Casimir inequalities for the spin-½ Heisenberg chain of edge-sharing pentagons

Each cell n ∈ ℤ has spins aₙ, bₙ and cₙ of length ½ (ħ = 1), and

H = Σₙ [−2 aₙ·bₙ₊₁ + 3 (bₙ·cₙ + cₙ·aₙ₊₁) + aₙ·bₙ].

Bound the ground-state energy per cell, e, in exact rationals by adding angular momenta.

Bounds and percentage ranges are rounded outwards (lower ends down, upper ends up), but a fraction's decimal after ≈ is rounded to the nearest. The gap and percentages come from the printed bounds.

Averaged over n, let x = ⟨aₙ·bₙ₊₁⟩, y = ⟨bₙ·cₙ + cₙ·aₙ₊₁⟩/2 and z = ⟨aₙ·bₙ⟩, so that e = −2x + 6y + z. A block here is two groups of spins, with one coupling inside each and one between them. The pairs in a group of total length A add up to [A(A + 1) − Σs(s + 1)]/2, and groups of lengths A ≥ B have a scalar product in [−B(A + 1), AB]. A block's lowest level, averaged over its images under the lattice's symmetries, is a linear inequality on the means, and a linear program combines these.

Single bonds give x ≤ 1/4, y ≥ −3/4 and z ≥ −3/4, so e ≥ −1/2 − 9/2 − 3/4 = −23/4 = −5.75.

Blocks of three spins:
- c₁·(b₁ + a₂) ≥ −½×(1 + 1), so y ≥ −1/2 (the last optimum had −3/4).
- b₁·(a₁ + c₁) ≥ −½×(1 + 1), so y + z ≥ −1 (was −3/2).
Then e = −2x + 5y + (y + z) ≥ −1/2 − 5/2 − 1 = −4. An optimal point is x = 1/4, y = −1/2, z = −1/2. Such blocks of four, five or six gain nothing in x, y and z alone.

All two-group blocks of up to six among nine consecutive spins (ordered a₁, b₁, c₁, a₂, …), with 16 unknowns, stay at −4.

From above, take products of blocks in which two groups at full length are coupled to their least total spin. The projection theorem gives the moments, and a bond between blocks has their product. Periods of 1, 2 and 3 cells were searched.
- Single spins, repeated every two cells: point a₁, c₁, b₂ up and b₁, a₂, c₂ down. Then x = 1/4, y = −1/4 and z = −1/4, so e ≤ −9/4 = −2.25.
- Pairs, repeated every two cells: couple a₁ with b₁ to a singlet, so that ⟨a₁·b₁⟩ = −3/4; likewise c₁ with a₂; likewise b₂ with c₂. Then x = 0, y = (2×0 − 2×3/4)/4 = −3/8 and z = (−3/4 + 0)/2 = −3/8, so e ≤ −21/8 = −2.625.
- Up to five spins, repeated every two cells: couple b₁ + a₂ (spin 1) with c₁ to total spin ½, pointing down, so that, for example, ⟨b₁·c₁⟩ = −1/2, ⟨bᶻ₁⟩ = −1/3 and ⟨cᶻ₁⟩ = 1/6; likewise b₂ + a₃ with c₂, pointing up. Then x = 1/9, y = −1/2 and z = −1/9, so e ≤ −10/3 ≈ −3.3333.

Numerically, weighted clusters of 13 spins certify e ≥ −3.577 (0.5 s for the best cluster tried), and a matrix-product state of bond dimension 32 certifies e ≤ −3.524 (1 s). The gap between the rational bounds −4 and −10/3 is 0.667, about 19% of |e| ≈ 3.524. By the numerical bounds, the rational lower bound's own error is 63 to 72% of that gap.

The matrix-product state has x = 0.167, y = −0.483 and z = −0.293 (uncertified). Its excess over −4 is the sum of each inequality's slack times its multiplier:

inequality | slack | multiplier | product
x ≤ 1/4 | 0.083 | 2 | 0.166
y ≥ −1/2 | 0.017 | 5 | 0.085
y + z ≥ −1 | 0.224 | 1 | 0.224

These products, from the rounded means, add up to 0.475.

With coupling J on the z bonds, e = −2x + 6y + Jz. The inequalities above give:

J | optimal x, y, z | e ≥
0 to 6 | 1/4, −1/2, −1/2 | −7/2 − (1/2)J
6 to 12 | 1/4, −1/4, −3/4 | −2 − (3/4)J